A waveguide of width 5 with one bulge

x | 0 | 3 | 9 | 11 | 14 | 18 | 24 | 27
ceiling | 5 | 6 | 3 | 4 | 4 | 5 | 4 | 5
floor | 0 | 0 | 0 | 0 | 0 | 0 | 0 | 0

Two hard walls run straight between these heights, and level beyond them. Bound the eigenvalues λₙ of −∇² below the continuum.

Bounds are rounded outwards (lower ones down, upper ones up). Gaps and percentages come from the printed numbers, and those over 300% keep two significant digits.

The continuum's edge is π²/25 = 0.3947842. A cross-section of width w costs at least V = π²/w², so the lowest level of −f″ + Vf is a lower bound. Trial states f(x) times the local transverse ground state instead see W = V + (π²(a² + ab + b²)/3 + (a − b)²/4)/w², where a and b are the floor's and ceiling's slopes. So every level of −f″ + Wf is an upper bound (Born–Huang).

x | w | a, b | Ww²
0 to 3 | 5 to 6 | 0, 1/3 | 28π²/27 + 1/36 = 10.26
3 to 9 | 6 to 3 | 0, −1/2 | 13π²/12 + 1/16 = 10.75
9 to 11 | 3 to 4 | 0, 1/2 | 13π²/12 + 1/16 = 10.75
11 to 14 | 4 | 0, 0 | π² = 9.870
14 to 18 | 4 to 5 | 0, 1/4 | 49π²/48 + 1/64 = 10.09
18 to 24 | 5 to 4 | 0, −1/6 | 109π²/108 + 1/144 = 9.968
24 to 27 | 4 to 5 | 0, 1/3 | 28π²/27 + 1/36 = 10.26

At the energy edge − κ², the solution that decays on the left starts with f′/f = κ. By Sturm, a level lies lower exactly if f has a node or ends with f′/f < −κ. In unit steps, integrate with each step's least V at κ = 0.15, and with its largest W at κ = 0. The integration carries unrounded values.

to x | w there | least V | f′/f | largest W | f′/f
1 | 16/3 | 0.347 | 0.108 | 0.411 | 0.016
2 | 17/3 | 0.307 | 0.038 | 0.361 | −0.018
3 | 6 | 0.274 | −0.061 | 0.320 | −0.097
4 | 11/2 | 0.274 | −0.174 | 0.356 | −0.152
5 | 5 | 0.326 | −0.268 | 0.430 | −0.138
6 | 9/2 | 0.395 | −0.335 | 0.531 | −0.009
7 | 4 | 0.487 | −0.331 | 0.672 | 0.248
8 | 7/2 | 0.617 | −0.150 | 0.878 | 0.548
9 | 3 | 0.806 | 0.264 | 1.195 | 0.825
10 | 7/2 | 0.806 | 0.523 | 1.195 | 0.883
11 | 4 | 0.617 | 0.505 | 0.878 | 0.737
12 | 4 | 0.617 | 0.498 | 0.617 | 0.560
13 | 4 | 0.617 | 0.496 | 0.617 | 0.504
14 | 4 | 0.617 | 0.495 | 0.617 | 0.484
15 | 17/4 | 0.546 | 0.449 | 0.631 | 0.485
16 | 9/2 | 0.487 | 0.391 | 0.559 | 0.439
17 | 19/4 | 0.437 | 0.329 | 0.498 | 0.378
18 | 5 | 0.395 | 0.265 | 0.447 | 0.313
19 | 29/6 | 0.395 | 0.227 | 0.427 | 0.263
20 | 14/3 | 0.422 | 0.226 | 0.458 | 0.258
21 | 9/2 | 0.453 | 0.250 | 0.492 | 0.282
22 | 13/3 | 0.487 | 0.291 | 0.531 | 0.325
23 | 25/6 | 0.526 | 0.342 | 0.574 | 0.378
24 | 4 | 0.568 | 0.398 | 0.623 | 0.437
25 | 13/3 | 0.526 | 0.395 | 0.641 | 0.474
26 | 14/3 | 0.453 | 0.342 | 0.547 | 0.426
27 | 5 | 0.395 | 0.272 | 0.471 | 0.354

The first ends above −0.15 with no node, so no level is below 0.3722. The second fails to show binding. These and finer steps give these levels, where with V only the first is a bound:

step | levels with V | with W
1 | 0.3754 | unbound
1/4 | 0.38581 | unbound
1/32 | 0.38851 | 0.3947131

Cutting off a lead 1.5 widths down with a Robin wall of coefficient κ leaves a tail that costs at least its threshold minus κ². So λₙ is at least the smaller of that and the cut region's n-th level, which finite elements bound by Lehmann–Goerisch. The same functions, with tails that decay at the rate κ, give upper bounds. Binding is the edge minus the upper bound.

n | κ | lower | upper | binding/edge | gap/binding
1 | 0.03577 | 0.3935021 | 0.3935036 | 0.32% | 0.12%

Neumann cuts at x = 0 and 27 leave level 2 at or above 0.5028, so exactly one level lies below the edge. Of the binding energy of λ₁, in steps of 1/32, V gives 490%, and W gives 6%.